Delsarte–Yudin and Cohn–Woo three-point bounds for 24 axes on ℝP⁹ with the Yukawa repulsion exp(−1.5r)/r

N = 24 undirected axes in ℝ¹⁰ act as classical particles. Two at an angle θ have the distance r = sin θ. The energy E sums exp(−1.5r)/r over all 276 pairs, and E₀ is its minimum.

Bounds are rounded outwards (lower ones down, upper ones up). The percentages that pairs and triples leave or close come from the printed bounds.

Write exp(−1.5r)/r as f(t), with t = cos²θ. The zonal polynomials of ℝP⁹ are P₁ = (10t − 1)/9, P₂ = (56t² − 24t + 1)/33, P₃ = (1344t³ − 1120t² + 210t − 5)/429, P₄ = (8448t⁴ − 10752t³ + 4032t² − 448t + 7)/1287, … By the addition theorem, each structure factor S_k = 1 + (1/12) Σ_pairs P_k(t) is a sum of squares. For h = Σ c_k P_k,
E = 288 c₀ − 12 h(1) + Σ_pairs (f − h) + 12 Σ_(k≥1) c_k S_k,
so E₀ ≥ 288 c₀ − 12 h(1) if h ≤ f and c₁, c₂, … ≥ 0.

Where should h touch f? The uniform moments are ⟨t^j⟩ = 1/10, 1/40, … If S₁ to S_m vanished, a particle's 23 partners would have Σ t^j = 24⟨t^j⟩ − 1 = 7/5, −2/5, … up to j = m. Rule m, the Gauss or Radau quadrature for these sums, puts w partners at each root t of a polynomial. As f's derivatives are nonnegative, its Hermite interpolant there is an h ≤ f. Each has c_k ≥ 0, and proves E₀ ≥ 12 Σ w f. The last column is the rule's own 1 + Σ w P_(m+1)(t), which no real configuration can make negative. All entries are calculated from the unrounded t and w.
m | polynomial | t (w) | f(t) | lower bound | S_(m+1)
1 | 115t − 7 | 0.061 (23) | 0.2412 | 66.5644 | 0.82
At m = 2, the rule has a root outside (0, 1). Rule 1 has S₃ = 1.2, S₄ = 0.86, S₅ = 1.1, S₆ = 0.97, S₇ = 1.0, and nothing negative up to k = 12, so by duality those degrees add nothing.

The tangent at t = 0.06 is, to 6 decimals,
h = 0.240902 + 0.314493(t − 0.06)
= 0.222032 + 0.314493t
= 0.253481 + 0.283043 P₁.
Here f − h = (t − 0.06)² f⁽²⁾(ξ)/2 ≥ 0, h(1) = 0.53652 and E₀ ≥ 66.564.

Rule 1 needs equiangular axes with Σ_z (x·z)(z·y) = (12/5) x·y. Among the 22 triangles on a pair, positive minus negative products of cosines would number (2/5)/√t = 1.6213, so 11.811 would be positive, which isn't an integer. About one particle, each of its partners would see others at azimuthal cosines 0.198 (×11.811), −0.328 (×10.189), so (from the unrounded values) their structure factors on S⁸ would start 0, 0, 1.01, 0.78, 1.16, 1.24.

For three distinct particles x, y, z let u = x·y, v = x·z, p = y·z − uv and q = (1 − u²)(1 − v²). The zonal polynomials of the azimuths about x become Q₀ = 1, Q₁ = p, Q₂ = (9p² − q)/8, Q₃ = (11p³ − 3pq)/8, Q₄ = (143p⁴ − 66p²q + 3q²)/80, Q₅ = (39p⁵ − 26p³q + 3pq²)/16, … Averaged over triples, for i, j of the parity of k, M_k[i, j] = 22⟨u^i v^j Q_k⟩ + ⟨u^(i+j) (1 − u²)^k⟩ is positive semidefinite, by the same addition theorem, and the Gram determinant requires q ≥ p². A semidefinite program adds this up to total degree D, and interval arithmetic verifies its bound (D = 20 lost precision and is left out).
D | moments | nearest shells t (w) with w > 0.06, uncertified | lower bound | seconds
8 | 14 | 0.06 (23) | no gain | 0.2
12 | 33 | 0.06 (23) | no gain | 0.2
16 | 63 | 0.06 (23) | no gain | 0.6

The best of 1000 numerical descents has, numerically, 8 kinds of site, with t from 0 to 0.093. Its verified energy gives 66.5644 ≤ E₀ ≤ 66.5998. Random positions average 72.306, so the correlation energy (the amount that the upper bound saves) is 5.706. Pairs alone leave 0.62% of the correlation energy. Triples close 0% of that at D = 8, 0% at D = 12 and 0% at D = 16, leaving 0.62%.